A wire network of eight cells at flux 1/6 per square

· · 1 · ·
· · 2 3 4
5 6 6 7 ·
· 8 · · ·

Equal digits mark the unit squares of one cell, and thin wires follow the cells' outlines. With f = 1/6 flux quanta per square, bound the lowest eigenvalue λ of (−i d/ds − a)², where a is the vector potential along a wire and junctions are Kirchhoff. In a superconductor, λ sets the Little–Parks shift of Tc.

Bounds are rounded outwards (lower ones down, upper ones up). Percentages come from the printed bounds.

From the picture's lower left corner, the junctions are at A(2, 3), B(3, 3), C(4, 3), D(1, 2), E(2, 2), F(3, 2), G(4, 2), H(1, 1), I(2, 1), J(3, 1). A ring of length P whose flux is δ from an integer costs at least (2πδ/P)². Share out each wire's kinetic energy among rings:

cells enclosed | wires | P | flux | level | share | share×level ≥
1 | AB AB′ | 4 | 1/6 | π²/144 | 7/10 | 0.0479
4 | CG CG′ | 4 | 1/6 | π²/144 | 3/10 | 0.0205
5 | DH DH′ | 4 | 1/6 | π²/144 | 3/5 | 0.0411
8 | HI HI′ | 4 | 1/6 | π²/144 | 3/5 | 0.0411
2, 6 | AB AE BF DE DH FJ HI IJ | 8 | 1/2 | π²/64 | 1/10 | 0.0154
3, 4 | BC BF CG′ FG | 6 | 1/3 | π²/81 | 3/10 | 0.0365
5, 6 | DE DH′ EF FJ HI IJ | 8 | 1/2 | π²/64 | 1/5 | 0.0308
6, 7 | DE DH EF FG GJ HI IJ | 8 | 1/2 | π²/64 | 1/10 | 0.0154
6, 8 | DE DH EF FJ HI′ IJ | 8 | 1/2 | π²/64 | 1/5 | 0.0308
1, 2, 3 | AB′ AE BC CG EF FG | 8 | 1/2 | π²/64 | 1/5 | 0.0308
2, 3, 7 | AB AE BC CG EF FJ GJ | 8 | 1/2 | π²/64 | 1/5 | 0.0308
3, 4, 7 | BC BF CG′ FJ GJ | 8 | 1/2 | π²/64 | 1/5 | 0.0308
5, 6, 8 | DE DH′ EF FJ HI′ IJ | 10 | 2/3 | π²/225 | 1/10 | 0.0043
1, 2, 3, 4, 5, 6, 7, 8 | AB′ AE BC CG′ DE DH′ GJ HI′ IJ | 18 | 3/2 | π²/324 | 1/10 | 0.0030

No wire's shares may exceed 1 in all, and each wire collects share×level from every ring through it. The phase θ is for later.

wire | cells beside it | ℓ | θ = 2πf∫x dy | share used | cost per probability
AB | 1, 2 | 1 | 0 | 1 | 0.0479 + 0.0154 + 0.0308 = 0.0941
AB′ | 1 | 3 | −π/3 | 1 | 0.0479 + 0.0308 + 0.0030 = 0.0817
AE | 2 | 1 | −2π/3 | 3/5 | 0.0154 + 0.0308 + 0.0308 + 0.0030 = 0.0800
BC | 3 | 1 | 0 | 1 | 0.0365 + 0.0308 + 0.0308 + 0.0308 + 0.0030 = 0.1319
BF | 2, 3 | 1 | −π | 3/5 | 0.0154 + 0.0365 + 0.0308 = 0.0827
CG | 3, 4 | 1 | −4π/3 | 7/10 | 0.0205 + 0.0308 + 0.0308 = 0.0821
CG′ | 4 | 3 | −5π/3 | 9/10 | 0.0205 + 0.0365 + 0.0308 + 0.0030 = 0.0908
DE | 6 | 1 | 0 | 4/5 | 0.0154 + 0.0308 + 0.0154 + 0.0308 + 0.0043 + 0.0030 = 0.0997
DH | 5, 6 | 1 | −π/3 | 1 | 0.0411 + 0.0154 + 0.0154 + 0.0308 = 0.1027
DH′ | 5 | 3 | 0 | 1 | 0.0411 + 0.0308 + 0.0043 + 0.0030 = 0.0792
EF | 2, 6 | 1 | 0 | 1 | 0.0308 + 0.0154 + 0.0308 + 0.0308 + 0.0308 + 0.0043 = 0.1429
FG | 3, 7 | 1 | 0 | 3/5 | 0.0365 + 0.0154 + 0.0308 = 0.0827
FJ | 6, 7 | 1 | −π | 1 | 0.0154 + 0.0308 + 0.0308 + 0.0308 + 0.0308 + 0.0043 = 0.1429
GJ | 7 | 2 | −4π/3 | 3/5 | 0.0154 + 0.0308 + 0.0308 + 0.0030 = 0.0800
HI | 6, 8 | 1 | 0 | 1 | 0.0411 + 0.0154 + 0.0308 + 0.0154 = 0.1027
HI′ | 8 | 3 | π/3 | 1 | 0.0411 + 0.0308 + 0.0043 + 0.0030 = 0.0792
IJ | 6 | 1 | 0 | 4/5 | 0.0154 + 0.0308 + 0.0154 + 0.0308 + 0.0043 + 0.0030 = 0.0997

The cheapest wire bounds the whole, so λ ≥ 0.0792, set by DH′ and HI′. From above, London's trial state has constant modulus. If its phase winds (0, 0, 0, 0, 0, 1, 0, 0) times around the cells, its loop currents 2πj obey Kirchhoff's equations, with lengths as resistances and winding − flux as the source:

4j₁ − j₂ = −1/6
−j₁ + 4j₂ − j₃ − j₆ = −1/6
−j₂ + 4j₃ − j₄ − j₇ = −1/6
−j₃ + 4j₄ = −1/6
4j₅ − j₆ = −1/6
−j₂ − j₅ + 6j₆ − j₇ − j₈ = 1 − 1/3
−j₃ − j₆ + 4j₇ = −1/6
−j₆ + 4j₈ = −1/6

Thus j ≈ (−0.05496, −0.05316, −0.08024, −0.06173, −0.01936, 0.08923, −0.03942, −0.01936), and Σj×(right side) ≈ 0.11419. Times 4π², over the total length 26, this gives λ ≤ 0.1734. The windings (0, 0, 0, 0, 0, 0, 0, 0) give the next-lowest value, 0.2123.

Solving on each wire gives an exact count. The levels below k² number Σ⌊kℓ/π⌋ plus the negative pivots of the Hermitian matrix with diagonal Σ cot kℓ and off-diagonals −Σexp(iθ)/sin kℓ.

Here every kℓ is below π, so only the pivots count.

k | pivots, A to J | count
0.3874 | 5.33, 5.71, 4.11, 5.33, 4.11, 5.96, 2.19, 2.63, 1.12, 0.0027 | 0
0.3875 | 5.33, 5.71, 4.11, 5.33, 4.10, 5.96, 2.18, 2.63, 1.12, −0.0057 | 1

The count gives 0.150078 ≤ λ ≤ 0.150157. The rings reach 53% of that upper bound, and London's exceeds it by 15%.

The three methods at this and other fields:

flux f | rings' bound, best shares | λ | London's bound | windings
1/20 | 0.0118 | 0.0190 to 0.0191 | 0.0192 | (0, 0, 0, 0, 0, 0, 0, 0)
1/10 | 0.0465 | 0.0755 to 0.0756 | 0.0765 | (0, 0, 0, 0, 0, 0, 0, 0)
1/6 | 0.0836 | 0.150078 to 0.150157 | 0.174 | (0, 0, 0, 0, 0, 1, 0, 0)
1/5 | 0.0825 | 0.171 to 0.172 | 0.198 | (0, 0, 0, 0, 0, 1, 0, 0)
3/10 | 0.116 | 0.253 to 0.254 | 0.330 | (0, 0, 1, 0, 0, 1, 0, 0)
2/5 | 0.0631 | 0.372 to 0.373 | 0.450 | (0, 0, 1, 0, 0, 1, 0, 0)
1/2 | 0.154 | 0.446 to 0.447 | 0.543 | (0, 1, 0, 1, 0, 1, 1, 0)